Order of two Bloch levels at Γ in a face-centred orthorhombic lattice with space group Fmmm

A particle in the infinite continuum has H = −∇² + V, with

V = 2 C₁ + 0.8 C₂
C₁ = cos x cos y cos z
C₂ = cos 2y

The coordinates are the phases bᵢ·r of the conventional cell's reciprocal basis, so ∇² = ∂x² + 1.5∂y² + 2∂z², with energies in units of ħ²b₁²/2m. Reciprocal vectors G = (h, j, l) have integer entries that are all even or all odd, and |G|² = h² + 1.5j² + 2l².

At Bloch vector k = (0, 0, 0), sector A is odd under (x, y, z) → (x, −y, z), (x, y, −z) and (−x, y, −z). Sector B is even under (x, y, −z) and (−x, y, z), and odd under (x, −y, z). Bound their lowest levels, E_A and E_B, and Δ = E_B − E_A.

Bounds are rounded outwards (lower ones down, upper ones up). Percentages, and bounds on Δ for this V, come from the printed numbers.

Term by term V ≥ −(2×1 + 0.8×1) = −2.8, and subdividing the cell proves V ≥ v = −1.43.

Sector A has symmetrized waves of kinetic energy 4.5, 12.5, 14, …, of which seven are needed.

function | kinetic energy t | mean square
f₁ = cos x sin y sin z | 4.5 | 1/8
f₂ = sin 2y sin 2z | 14 | 1/4
f₃ = cos x sin 3y sin z | 16.5 | 1/8
f₄ = cos 2x sin 2y sin 2z | 18 | 1/8
f₅ = sin 4y sin 2z | 32 | 1/4
f₆ = cos 2x sin 4y sin 2z | 36 | 1/8
f₇ = cos x sin 5y sin z | 40.5 | 1/8

C₁f₁ = (1/8) f₂ + (1/8) f₄
C₂f₁ = −(1/2) f₁ + (1/2) f₃
Vf₁ = −0.4 f₁ + 0.25 f₂ + 0.4 f₃ + 0.25 f₄
C₁f₃ = (1/8) f₂ + (1/8) f₄ + (1/8) f₅ + (1/8) f₆
C₂f₃ = (1/2) f₁ + (1/2) f₇
Vf₃ = 0.4 f₁ + 0.25 f₂ + 0.25 f₄ + 0.25 f₅ + 0.25 f₆ + 0.4 f₇

So f₁ has energy θ = 4.5 − 0.4 = 4.1, and squared couplings (after normalization) w₂ = 0.25²×2 = 0.125, w₃ = 0.4² = 0.16 and w₄ = 0.25² = 0.0625. Orthogonal to f₁ and f₃, H ≥ t + v ≥ 12.5 − 1.43 = 11.07. So E = 4.0686 is a lower bound if the Schur complement of H − E on f₁ and f₃ is nonnegative. Each other function lowers that by at most the product of its couplings over t + v − E, which leaves 1/8 × [[a, b], [b, c]], with
a = 0.0314 − 0.125/8.5014 − 0.0625/12.5014 ≥ 0.01169
c = 12.4314 − 0.125/8.5014 − 0.0625/12.5014 − 0.125/26.5014 − 0.0625/30.5014 − 0.16/35.0014 ≥ 12.40036
|b| = |0.4 − 0.125/8.5014 − 0.0625/12.5014| ≤ 0.3803
As a > 0 and ac ≥ b², E_A ≥ 4.0686. From above, f₁ + u f₃ has energy (4.1 + 0.8 u + 16.5 u²)/(1 + u²), and u = −0.032 gives E_A ≤ 4.0872.

Sector B starts at t = 4.5, 6, 10, …, of which seven are needed.

function | t | mean square
g₁ = cos x sin y cos z | 4.5 | 1/8
g₂ = sin 2y | 6 | 1/2
g₃ = cos 2x sin 2y | 10 | 1/4
g₄ = sin 2y cos 2z | 14 | 1/4
g₅ = cos x sin 3y cos z | 16.5 | 1/8
g₆ = cos 2x sin 2y cos 2z | 18 | 1/8
g₇ = sin 4y | 24 | 1/2

C₁g₁ = (1/8) g₂ + (1/8) g₃ + (1/8) g₄ + (1/8) g₆
C₂g₁ = −(1/2) g₁ + (1/2) g₅
Vg₁ = −0.4 g₁ + 0.25 g₂ + 0.25 g₃ + 0.25 g₄ + 0.4 g₅ + 0.25 g₆
C₁g₂ = (1/2) g₁ + (1/2) g₅
C₂g₂ = (1/2) g₇
Vg₂ = g₁ + g₅ + 0.4 g₇

Here θ = 4.5 − 0.4 = 4.1, and w₂ = 0.25²×4 = 0.25, w₃ = 0.25²×2 = 0.125, w₄ = 0.25²×2 = 0.125, w₅ = 0.4² = 0.16 and w₆ = 0.25² = 0.0625. Keeping g₁ and g₂, with E = 3.925 below 10 − 1.43:
a = 0.175 − 0.125/4.645 − 0.125/8.645 − 0.16/11.145 − 0.0625/12.645 ≥ 0.1143
c = 8.3 − 1/11.145 − 0.64/18.645 ≥ 8.1759
|b| = |1 − 0.4/11.145| ≤ 0.9642
As a > 0 and ac ≥ b², E_B ≥ 3.925. From above, g₁ + u g₂ has energy (4.1 + 2 u + 24 u²)/(1 + 4 u²), and u = −0.12 gives E_B ≤ 3.977.

So far −0.1622 ≤ Δ ≤ −0.0916, which already puts B lower. Now let P project on a sector's n functions of least kinetic energy, listed above or not. Ritz's upper bound ignores the rest. Schur's lower bound keeps the couplings to them, but lowers V to −1.43 among them. Aronszajn's lowers W = V + 1.43 ≥ 0 to WP(PWP)⁻¹PW, and also bounds the second level, which Temple's inequality needs.

sector | n | Ritz (upper) | Schur | Aronszajn | Temple | (upper − best lower)/splitting | time
A | 1 | 4.100 | 4.065 | 4.066 | 4.050 | 25% | 4 ms
A | 3 | 4.088 | 4.068 | 4.069 | 4.060 | 14% | 4 ms
A | 7 | 4.071090 | 4.071043 | 4.071044 | 4.070930 | 0.034% | 4 ms
A | 17 | 4.07104694 | 4.07104690 | 4.07104690 | 4.07104679 | 3.0×10⁻⁵% | 5 ms
B | 1 | 4.10 | 3.73 | 3.81 | 3.31 | 215% | 5 ms
B | 3 | 3.957 | 3.932 | 3.933 | 3.839 | 18% | 5 ms
B | 7 | 3.93660 | 3.93591 | 3.93593 | 3.93060 | 0.50% | 4 ms
B | 16 | 3.935983 | 3.935967 | 3.935968 | 3.935791 | 0.011% | 5 ms
B | 36 | 3.93596875 | 3.93596873 | 3.93596873 | 3.93596854 | 1.5×10⁻⁵% | 7 ms

Hence −0.13507821 ≤ Δ ≤ −0.13507815, and B is lower. Among all the levels at this k (uncertified), E_A is band 6 and E_B is band 4.

First-order perturbation theory gives Δ = 0, missing the splitting. Second order gives 4.1 − 0.125/9.5 − 0.16/12 − 0.0625/13.5 ≈ 4.0689 for A, which is provably too low, by about 1.6% of |Δ|. For B it gives 4.1 − 0.25/1.5 − 0.125/5.5 − 0.125/9.5 − 0.16/12 − 0.0625/13.5 ≈ 3.8795, which is provably too low, by about 42% of |Δ|.

By Hellmann–Feynman, ⟨C⟩ is a level's slope in that term's amplitude. The means in the converged states are uncertified, and the last column is proved.

term | mean in f₁ | in state A | in g₁ | in state B | Δ without the term
C₁ | 0 | −0.02 | 0 | −0.14 | [−0.000001, 0.000001]
C₂ | −1/2 | −0.53 | −1/2 | −0.49 | [−0.173, −0.172]